Saturation field of competing exchange on the pendant-spin triangular lattice, J = (1, −1)

Spins 1/2 sit on the infinite triangular lattice with one extra site hanging from every site. Its 2D cell has two sites (A, B), and A(1,0) is A shifted by (1,0) cells. Each cell's four bonds form two symmetry classes:
class 1, J₁ = 1: A–A(1,0), A–A(0,1), A–A(1,−1) (making a connected net)
class 2, J₂ = −1: A–B (to the pendant sites, making dimers)
H = Σ J Sᵢ·Sⱼ − h Σ Sᶻᵢ counts each bond once, with ħ = 1. Bound h*, the least h at which the fully polarized state is a ground state.

Bounds are rounded outwards (lower ones down, upper ones up), and a tiny safety margin can shift even round values. Gaps come from the printed bounds.

Let p₁, p₂ average the singlet projector Π = 1/4 − S·S by class, and n average ν = 1/2 − Sᶻ. A cell's energy exceeds the polarized state's by −3p₁ + p₂ + 2hn. Since 0 ≤ Πᵢⱼ ≤ νᵢ + νⱼ, and the antiferromagnetic couplings sum to 6 at A and 0 at B, h* ≤ 6.

Give a magnon, or one flipped spin, the amplitudes u = 8, 1 on A, B, changing sign with each step along the second axis. A bond's Π is then (Δu)²/2, and by class Σ(Δu)² is 2 × 16² = 512 and 49. So h* ≥ (512 − 49)/(2 × 65) = 463/130 > 3.561.

This optimized state lies below the polarized one for h under its entry, by interval arithmetic.
state | h* ≥
one magnon, with Bloch phases (120°, −120°) per cell | 4.054
A search for compact bound states of two, three or four magnons found none that beats one magnon.

Spread the coefficients of −3p₁ + p₂ + 2hn over a cluster to make an operator W, perhaps with added terms whose weights cancel over equivalent places. If W ≥ 0, then summing its symmetry copies shows that no state lies below the polarized one, so h* ≤ h. Here is one of 6 clusters tried with tuned weights, the best trade-off of bound and simplicity in its size range:
I, a class-1 triangle with one of its twelve neighbours: A, A(1,0), A(0,1), B(1,0)
The table has the best h at which a search by Newton's method certified each, to 0.001, with the number of free weights in brackets.
cluster | sites | equal weights | tuned weights | added pair terms | added three-site terms | gap relative to 4.054 | seconds
I | 4 | 4.501 | 4.055 (2) | 4.055 (4) | 4.055 (5) | 0.025% | 0.2

At h = 4.06, number the sites of I from 1 to 4 and share out these weights evenly:
Π, class 1, total −3: −2 over 1–2, 2–3; −1 over 1–3
Π, class 2, total 1: 1 over 2–4
ν, A sites, total 4.06: 3.003 over 1, 3; 1.057 over 2
ν, B sites, total 4.06: 4.06 over 4
With 1 to 4 flipped spins, W's lowest levels are 0.0015, 1.5, 4.4, 8.1. Interval Cholesky factorization proves W ≥ 0.0014 outside the polarized state, where it vanishes, so h* ≤ 4.06. The table's 4.055 comes from a separate certificate at that h, with the weights tuned to seven decimals.

The best upper bound is the table's entry for I with tuned weights, whose certificate isn't printed. So 4.054 ≤ h* ≤ 4.055. The two sides are only 0.001 apart.